Cutting a 12-site piece of the triangular lattice into fragments: lower bounds in the Hubbard model

The sites, with one orbital each, lie on a triangular grid:

 1   2   3
       4   5   6   7
     8   9      10
      11  12

The 18 nearest-neighbour bonds are 1–2–…–7, 8–9, 11–12, 2–4, 3–5, 4–8, 4–9, 5–9, 6–10, 7–10, 8–11, 9–11 and 9–12. The Hamiltonian is H = −t Σ hᵢⱼ + U Σ nᵢ↑nᵢ↓, where hᵢⱼ = Σσ (c†ᵢσ cⱼσ + h.c.) hops along a bond. Here t = 1 and U = 4, so energies are in units of t.

We bound E₀, the lowest energy of this finite lattice model with 13 electrons, using interacting pieces of at most six sites.

Bounds are rounded outwards (lower ones down, upper ones up), unless marked “about”. Gaps and percentages come from the printed numbers.

From above, the best determinant found, with Sᶻ = 3/2, gives −3.605 and a Lanczos vector of spin 1/2 over 731,808 determinants gives E₀ ≤ −5.127, with a hopping energy of −13.3. For a lower bound, put xᵢ = nᵢ − 1 and qᵢ = xᵢ²/2. Since Σxᵢ = 1, the on-site terms equal 4Σqᵢ + 2, and any multiple μ(Σxᵢ − 1) can be subtracted. If H is cut into pieces, E₀ is at least the sum of their lowest eigenvalues, each taken over all electron numbers N and spins S (Anderson's bound).

Start with the bonds. Each term is shared equally among those of the 18 pieces that contain it. Here μ = 2.4, which leaves a constant of 4.4. Like pieces share a row.

piece | how many | N, S | energy ≥
−h₁₂ + 4q₁ + (4/3)q₂ − 2.4x₁ − 0.8x₂ | 1 | 3, 1/2 | −1.276
−h₂₃ + (4/3)(q₂ + q₃) − 0.8(x₂ + x₃) | 2 | 2, 0 | −1.442
−h₂₄ + (4/3)q₂ + 0.8q₄ − 0.8x₂ − 0.48x₄ | 5 | 2, 0 | −1.552
−h₃₅ + (4/3)q₃ + q₅ − 0.8x₃ − 0.6x₅ | 2 | 2, 0 | −1.506
−h₄₅ + 0.8q₄ + q₅ − 0.48x₄ − 0.6x₅ | 2 | 2, 0 | −1.603
−h₄₉ + 0.8(q₄ + q₉) − 0.48(x₄ + x₉) | 1 | 2, 0 | −1.640
−h₆₇ + (4/3)q₆ + 2q₇ − 0.8x₆ − 1.2x₇ | 3 | 2, 0 | −1.350
−h₇,₁₀ + 2(q₇ + q₁₀) − 1.2(x₇ + x₁₀) | 1 | 2, 0 | −1.237
−h₉,₁₂ + 0.8q₉ + 2q₁₂ − 0.48x₉ − 1.2x₁₂ | 1 | 2, 0 | −1.481

So E₀ ≥ 4.4 − 1.276 − 2×1.442 − 5×1.552 − 2×1.506 − 2×1.603 − 1.640 − 3×1.350 − 1.237 − 1.481 = −22.146. The pieces' ground states disagree: ⟨q₂⟩ is 0.171 in {2, 3} but 0.217 in {1, 2} (the symmetry-averaged trial state has 0.140). Moving a little of a term to the piece where it contributes the higher energy raises the sum.

The next table tunes the shares, then adds a free-electron piece that spans the whole graph (its minimum is −Σ|one-electron levels|), and then lets overlapping pieces trade terms Sᵢ·Sⱼ, xᵢxⱼ and longer hops that cancel in the sum. Each entry has its own tuned μ. A piece that lies inside a larger one is dropped. A linking piece is a bond that those rings miss, with its neighbours if that makes at most six.

pieces | how many | sites in each | equal | tuned | free piece | trades | gap/hopping energy | seconds
bonds | 18 | 2 | −22.13 | −21.81 | −10.46 | −10.46 | 40% | 1.7
stars (a site and its neighbours) | 5 | 4–6 | −7.29 | −6.16 | −6.16 | −6.00 | 6.6% | 8.2
connected triples | 30 | 3 | −12.88 | −8.79 | −7.96 | −7.87 | 21% | 6.9
connected sets of four | 52 | 4 | −13.14 | −6.83 | −6.80 | −6.52 | 10% | 61
fused triangles (joined in pairs where they share a bond) with linking pieces | 8 | 2–4 | −8.47 | −7.51 | −7.13 | −6.95 | 14% | 2.2

For the stars, the three steps remove 52%, 0% and 7% of the equal shares' gap. Without the free piece, the tuned bonds do worse than simply dropping U, which gives about −16.31.

Here is a whole certificate on the stars, with the shares from the column “tuned” rounded. Here μ = 0.9, which leaves a constant of 2.9. A piece's slack is its mean in the trial state less its bound.

piece | copies | N, S | energy ≥ | slack
−h₁₂ − 0.65h₂₃ − 0.6h₂₄ − 0.15h₃₄ + 4q₁ + 3.3q₂ + 0.75q₃ + 0.45q₄ − 0.9x₁ − 0.75x₂ − 0.2x₃ − 0.15x₄ | 1 | 5, 1/2 | −1.463 | 0.116
−0.35h₂₃ − 0.4(h₂₄ + h₃₅ + h₄₅) − 0.75h₃₄ − 0.25h₄₈ − 0.3h₄₉ − 0.2h₅₉ + 0.7q₂ + 2.55q₃ + 1.95q₄ + 0.75q₅ + 0.25q₈ + 0.45q₉ − 0.15x₂ − 0.55x₃ − 0.35x₄ − 0.2x₅ − 0.05x₉ | 1 | 6, 0 | −1.472 | 0.310
−0.1(h₃₄ + h₄₉) − 0.6h₃₅ − 0.5(h₄₅ + h₅₉) − 0.7h₅₆ + 0.7q₃ + 0.15q₄ + 3q₅ + 1.35q₆ + 0.3q₉ − 0.15x₃ − 0.05(x₄ + x₆ + x₉) − 0.65x₅ | 1 | 5, 1/2 | −1.490 | 0.299
−0.1h₄₅ − 0.75h₄₈ − 0.6h₄₉ − 0.3h₅₉ − (h₈₉ + h₈,₁₁ + h₉,₁₁ + h₉,₁₂ + h₁₁,₁₂) + 1.45q₄ + 0.25q₅ + 3.75q₈ + 3.25q₉ + 4(q₁₁ + q₁₂) − 0.35x₄ − 0.1x₅ − 0.9(x₈ + x₁₁ + x₁₂) − 0.8x₉ | 1 | 6, 0 | −3.071 | 0.262
−0.3h₅₆ − (h₆₇ + h₆,₁₀ + h₇,₁₀) + 2.65q₆ + 4(q₇ + q₁₀) + 0.05x₅ − 0.85x₆ − 0.9(x₇ + x₁₀) | 1 | 4, 0 | −1.625 | 0.107

So E₀ ≥ 2.9 − 1.463 − 1.472 − 1.490 − 3.071 − 1.625 = −6.221. The slacks add up to 1.094, which is this certificate's gap, and 28% of that lies in the piece on {2, 3, 4, 5, 8, 9}. The best entry in the table of all the cuts gives −6.00 ≤ E₀ ≤ −5.127.